Quantum Max Cut on a graph with 7 vertices and 11 edges

On 7 qubits, hᵢⱼ = (1 − SWAPᵢⱼ)/2 projects on a singlet. Bound the top eigenvalue λ of Σ hᵢⱼ over the 11 edges 1–2, 1–3, 2–3, 2–5, 3–4, 3–6, 4–5, 4–7, 5–6, 5–7, 6–7.

Bounds are rounded outwards (lower ones down, upper ones up). Percentages come from the printed bounds, and the share of λ that the matching achieves is rounded down.

Any state's score bounds λ from below. A maximum cut, {1,3,5,7} | {2,4,6}, misses 1–3, 5–7, and scores 9/2 as a product state. Singlets on the matching 2–5, 3–6, 4–7 leave 1/4 on the other edges, and score 3 + 8/4 = 5.

From above, a star of d edges has Σh ≤ (d+1)/2, so the positive parts of 2⟨h⟩ − 1 form a fractional matching. Its dual, yᵢ + yⱼ ≥ 1 with y = 1/2 on every vertex, gives λ ≤ (11 + 3.5)/2 = 7.25.

Squares of Hermitian operators are nonnegative, and expand by h² = h and {hᵢⱼ, hᵢₖ} = (hᵢⱼ + hᵢₖ − hⱼₖ)/2. Images are under (4 6).
  (7 − 3h₁₂ − 2h₂₃ − 5h₂₅)² = 49 − 22.5h₁₂ − 16h₂₃ − 32.5h₂₅ − 3h₁₃ − 7.5h₁₅ − 5h₃₅, weight 17
  (6 − 3(h₁₃ + h₃₄ + h₃₆) − h₂₃)² = 36 − 16.5(h₁₃ + h₃₄ + h₃₆) − 6.5h₂₃ − 1.5(h₁₂ + h₂₄ + h₂₆) − 4.5(h₁₄ + h₁₆ + h₄₆), weight 22
  (8 − 4h₃₄ − 3h₄₅ − 5h₄₇)² = 64 − 32h₃₄ − 25.5h₄₅ − 37.5h₄₇ − 6h₃₅ − 10h₃₇ − 7.5h₅₇, weight 18, 2 images
  (5 − 3h₂₅ − 2(h₄₅ + h₅₆ + h₅₇))² = 25 − 12h₂₅ − 9(h₄₅ + h₅₆ + h₅₇) − 3(h₂₄ + h₂₆ + h₂₇) − 2(h₄₆ + h₄₇ + h₆₇), weight 32
  (3 − 2(h₁₂ + h₁₃ + h₂₃))² = 9 − 6(h₁₂ + h₁₃ + h₂₃), weight 87
  (3 − 2(h₄₅ + h₄₇ + h₅₇))² = 9 − 6(h₄₅ + h₄₇ + h₅₇), weight 32, 2 images
The weighted sum is ≥ 0, with constant 17×49 + 22×36 + 2×18×64 + 32×25 + 87×9 + 2×32×9 = 6088. Dropping non-edges, each coefficient of −h should reach 939:
  1–2: 17×22.5 + 22×1.5 + 87×6 = 937.5, short by 1.5
  1–3: 17×3 + 22×16.5 + 87×6 = 936, short by 3
  2–3: 17×16 + 22×6.5 + 87×6 = 937, short by 2
  2–5: 17×32.5 + 32×12 = 936.5, short by 2.5
  3–4, 3–6: 22×16.5 + 18×32 = 939
  4–5, 5–6: 18×25.5 + 32×9 + 32×6 = 939
  4–7, 6–7: 18×37.5 + 32×2 + 32×6 = 931, short by 8 each
  5–7: 2×18×7.5 + 32×9 + 2×32×6 = 942
Since h ≤ 1, λ ≤ (6088 + 25)/939 < 6.5102.

Diagonalization certifies 6.04564 ≤ λ ≤ 6.04565. Measured from the lower end, the stars are 20% off and these squares 7.7%. At level k of a hierarchy, a semidefinite program finds the best sum of squares of degree-k polynomials in Paulis or swaps:
  Pauli level 1 (16 moments): λ ≤ 8.3163, 38% off
  swap level 1 (81 moments): λ ≤ 6.1442, 1.6% off
  Pauli level 2 (81 moments): λ ≤ 6.0822, 0.60% off
  swap level 2 (141 moments, 0.5 s): λ ≤ 6.04565, <0.001% off

Uncertified ⟨h⟩ at swap level 1 (in brackets, the top eigenstate), for one edge of each symmetry class: 0.49 (0.43) on 1–2, 0.40 (0.31) on 1–3, 0.51 (0.60) on 2–3, 0.80 (0.80) on 2–5, 0.66 (0.66) on 3–4, 0.52 (0.52) on 4–5, 0.72 (0.74) on 4–7, 0.13 (0.08) on 5–7. The relaxation puts 7.607 on the 21 pairs within {1…7}, where a total spin ≥ 1/2 allows (7 − 1)(7 + 3)/8 = 7.5. That constraint alone gives 6.1134, closing 31% of the gap.

Total spin 7/2 scores 0. For each lower total spin S, the top eigenvalue, and its bound from swap level 1 with ⟨hS²⟩ = S(S+1)⟨h⟩ imposed:
  S = 5/2, irrep [6,1], dimension 7 − 1 = 6: 3.014; bound 3.014
  S = 3/2, irrep [5,2], dimension 21 − 7 = 14: 5.096; bound 5.131
  S = 1/2, irrep [4,3], dimension 35 − 21 = 14: 6.046; bound 6.098
Only S = 1/2 has a bound reaching λ.

By the printed squares alone, the matching achieves 5/6.5102 ≥ 76.8% of λ.